The occupation of 13σ in cyanogen bromide from energy bounds alone

Cyanogen bromide, BrCN, is linear, in the order Br–C–N along z. It has Br–C = 1.79 Å and C–N = 1.16 Å. Ĥ is the Coulomb Hamiltonian of 10 electrons (38 more are frozen) in 9 orbitals: 12σ² 4π⁴ 5π⁴ of Hartree–Fock (RHF) in cc-pVDZ, and the 4 virtual combinations closest to the STO-3G space. Its rounded integrals define a finite-basis problem, not the continuum one. Energies are in mEh, with totals counted from E(RHF) = −2664.673 Eh. The Fock levels are 12σ −578 (83% on N), 4π −555 (41% on Br), 5π −446 (56% on Br), 13σ 217 (51% on Br), 6π 289 (51% on C) and 14σ 1135 (53% on C). Percentages are uncertified weights of orbitals on atoms and, below, of vectors in excitations i → a of the RHF determinant (only the largest are listed).

ψ is the lowest of 1386 ¹A₁ states (in C₂v), and A is the occupation of 13σ, the number of electrons in that orbital. Operators are projected on these states. Enclose ⟨A⟩ in ψ from the concavity of the lowest energy of Ĥ + λA, using a sharp floor under the second level and these trial states, found anew at each λ in fixed orbitals: configuration interaction truncated by excitation rank. Bounds are rounded outwards. Widths are taken from the printed bounds; other table entries, intermediate steps and diagnostics use unrounded values.

As exceptions, the worked example's bounds on ⟨A⟩, its δ, each λ* and ratios quoted in the text come from the printed numbers. The Ritz bound U is rounded up, and Temple's L down.

The RHF value is 0. A's spectrum lies between A₋ = 0 and A₊ = 2. With ψ as a trial state, the lowest ¹A₁ level of Ĥ + λA obeys E₀(λ) ≤ E₀(0) + λ⟨A⟩. So ⟨A⟩ is enclosed by a Ritz bound U ≥ E₀(0) and Temple's L = E − σ²/(β − E) ≤ E₀(±λ), where E and σ are a trial state's mean energy and spread. β is the second level (at λ = 0, 74% 5π → 6π) rounded down, and is proved by an untimed Cholesky factorization after lifting the lowest state. λ is in mEh.

CISDTQ5 (1128 functions) has U = −98.383. At λ = 200, L = −97.2341 − 10.708²/(299 + 97.2341) ≈ −97.524, so ⟨A⟩ ≥ (−97.524 + 98.383)/200 ≈ 0.0042. At λ = −100, L = −99.3056 − 11.798²/(224 + 99.3056) ≈ −99.737, so ⟨A⟩ ≤ (−98.383 + 99.737)/100 ≈ 0.0136.
λ | E | σ | β | L | ⟨A⟩
−500 | −427.219 | 24.4 | −419 | −499.700 | ≤ 0.8027
−200 | −100.766 | 12.7 | 128 | −101.476 | ≤ 0.0155
−100 | −99.306 | 11.8 | 224 | −99.737 | ≤ 0.0136
−50 | −98.800 | 11.5 | 271 | −99.158 | ≤ 0.0155
−20 | −98.541 | 11.4 | 295 | −98.870 | ≤ 0.0244
0 | −98.383 | 11.3 | 295 | −98.707 | –
50 | −98.031 | 11.1 | 297 | −98.344 | ≥ 0.0007
100 | −97.729 | 10.9 | 297 | −98.033 | ≥ 0.0035
200 | −97.234 | 10.7 | 299 | −97.524 | ≥ 0.0042
500 | −96.253 | 10.3 | 301 | −96.519 | ≥ 0.0037
1000 | −95.367 | 9.87 | 302 | −95.613 | ≥ 0.0027

Summed over excited states, the uncertified curvature −E₀″(0) is χ = 2×0.0394²/415 (69% 12σ → 13σ) + 2×0.0292²/863 (38% 12σ 4π → 13σ 6π) + 2×0.0551²/908 (54% 4π 5π → 13σ²) + 2×0.0282²/963 (18% 5π² → 6π²) + … ≈ 2.60×10⁻⁵. If the uncertainty δ = U − L(0) = 0.324 and χ stayed constant, ±λ would give a width of 2δ/λ + χλ, which is least, 0.0082, at λ* = √(0.648/(2.60×10⁻⁵)) ≈ 160. Of the actual 0.0094, rounding aside, about 57% comes from the errors of L, 38% from curvature and the rest from the error of U.

For each trial space, trying round λ in a range set by λ*, the excitation gap and A's spread, and with the width in units of 0.00765, the distance from RHF's 0 to the uncertified true 0.00765:
trial | dimension | ms each | δ | λ* | best λ tried | lower | upper | width
RHF | 1 | <0.1 | 540 | 6400 | 5000, −200 | A₋ | A₊ | 260
CISD | 68 | 0.5 | 37 | 1700 | 5000, −200 | A₋ | 0.36 | 47
CISDT | 280 | 4 | 33 | 1600 | 5000, −200 | A₋ | 0.32 | 42
CISDTQ | 726 | 36 | 0.76 | 240 | 500, −100 | 0.003 | 0.020 | 2.2
CISDTQ5 | 1128 | 160 | 0.32 | 160 | 200, −100 | 0.0042 | 0.0136 | 1.2
CISDTQ56 | 1339 | 270 | 0.0023 | 13 | ±10 | 0.00730 | 0.00803 | 0.095

From CISDTQ5 to CISDTQ56, δ shrinks 140-fold and the width 13-fold. The largest changes of occupation from RHF are 12σ −0.015, 4π −0.059, 5π −0.064, 13σ +0.008 and 6π +0.123 (uncertified).

Varying Br–C, with new orbitals but λ kept near its best value above, CISDTQ56 gives:
Br–C | RHF value | β − U | δ | λ | lower | upper
1.60 Å | 0 | 388 | 0.0018 | ±20 | 0.00601 | 0.00655
1.79 Å | 0 | 393 | 0.0023 | ±10 | 0.00730 | 0.00803
2.10 Å | 0 | 330 | 0.0042 | ±10 | 0.0126 | 0.0141
2.40 Å | 0 | 224 | 0.0069 | ±5 | 0.0502 | 0.0548
2.90 Å | 0 | 108 | 0.0086 | ±5 | 0.258 | 0.275

So ⟨A⟩ rises at each step from 1.60 Å to 2.90 Å.